A random-field ferromagnet on the square lattice, repeating every 16 sites

The infinite square lattice consists of the integer points (x, y), with metric R² = x² + y². Spins σ = ±1 have H = −Σ J σσ′ − Σ η σ, with bonds on the pairs at R² = 1. The couplings have periods (4,0) and (0,4). Counting x from 0 along each row, the rows y = 0 to 3 of a cell are abcd, efgh, ijkl, mnop. Two letters name a bond, which may cross into the next cell. Unless listed, J = 1 and η = 0.

Sample 1: η = −2 on a; η = −3 on m; η = 3 on o; η = 4 on n.
Sample 2: η = −1 on m; η = 1 on c, j, n, p; η = −2 on l; η = −3 on i; η = 3 on g; η = −4 on a; η = 4 on d.
Sample 3: η = −1 on c, h; η = 1 on k; η = −2 on a; η = 2 on g, j; η = 3 on n; η = −4 on e, m; η = 4 on f.
Sample 4: η = 1 on f, h; η = −2 on e; η = 2 on l; η = 3 on g, i; η = −4 on j, k, m; η = 4 on p.

Bound each sample's ground-state energy per cell, E₀, over all configurations of the infinite lattice.

Per cell, E = −S + 2W, where S is the sum of the strengths |J| and |η|, and W is that sum over the broken (positive) terms. A path of bonds between opposite fields, written [a…b], must break a bond or an end's field. If such paths are weighted so that those through each term add to at most its strength, their total weight is at most W. Those tried here repeat no letter and have at most 6 terms.

Sample 1 has S = 44. Its shortest candidate has 3 terms ([mn]), and the best weights give W ≥ 1. Breaking mn in every cell would pay for it, but gives [abn] no break. Allowing up to 4, 5 terms (5, 14 candidates) gives 3, 5.
The certificate puts weight 1 on [mn], [abn], [mpo], [adco], [mijn]. So E₀ ≥ −44 + 2·5 = −34.
Setting σ = +1 on the whole cell breaks a, m (a single letter is a field), so W = 5 and E₀ = −34. The shortest paths proved 20% of W. A ground state can break terms with spare strength only at zero density, and here these are ae, am, bc, bf, cg, dh, dp, ef, eh, ei, fg, fj, gh, gk, hl, il, jk, kl, ko, lp, no, n, o.

Sample 2 has S = 53. Its shortest candidates have 3 terms ([ad], [ij], [lp], [mn], [mp]), and the best weights give W ≥ 4. Breaking ad, ij, lp, m in every cell would pay for these, but gives [amn] no break. Allowing up to 4, 5 terms (25, 82 candidates) gives 8, 10.
The certificate puts weight 1 on [ad], [ij], [mn], [amp], [abc], [dhl], [gkl], [aehg], [dpli], [gfei]. So E₀ ≥ −53 + 2·10 = −33.
Setting σ = +1 on the whole cell breaks a, i, l, m, so W = 10 and E₀ = −33. The shortest paths proved 40% of W. Strength is spare on bf, bn, cd, cg, co, fj, im, jk, jn, ko, no, op, d.

Sample 3 has S = 56. Its shortest candidates have 3 terms ([cg], [ef], [gh], [mn]), and the best weights give W ≥ 4. Breaking cg, ef, gh, mn in every cell would pay for these, but gives [abf] no break. Allowing up to 4, 5 terms (24, 84 candidates) gives 7, 9.
The certificate puts weight 1 on [ef], [gh], [mn], [abf], [cbn], [jim], [adcg], [eilk], [mpon]. So E₀ ≥ −56 + 2·9 = −38.
Setting σ = −1 only on a, d, e, h, i, l, m, p breaks ab, cd, ef, gh, ij, kl, mn, op, c, so W = 9 and E₀ = −38. The shortest paths proved 44% of W. Strength is spare on ae, am, co, dh, dp, eh, fg, fj, gk, hl, jk, jn, ko, lp, e, f, j, m.

Sample 4 has S = 60. Its shortest candidates have 3 terms ([ef], [eh], [ei], [fj], [gk], [ij], [im], [kl], [mp]), and the best weights give W ≥ 8. Breaking eh, ei, gk, ij, im, kl, mp, f in every cell would pay for these, but gives [efg] no break. Allowing up to 4, 5 terms (27, 84 candidates) gives 9, 12.
The certificate puts weight 1 on [ei], [eh], [gk], [im], [ij], [kl], [mp], [gfj], [fbnj], [gcok], [madp], [mnop]. So E₀ ≥ −60 + 2·12 = −36.
Setting σ = −1 only on j, k, m breaks am, fj, gk, ij, im, jn, kl, ko, mn, mp, e, so W = 12 and E₀ = −36. The shortest paths proved 67% of W. Strength is spare on ab, ae, bc, cd, dh, ef, gh, hl, il, jk, lp, j, k, l, p.

All this took 0.1 s, with the cell's paths already listed.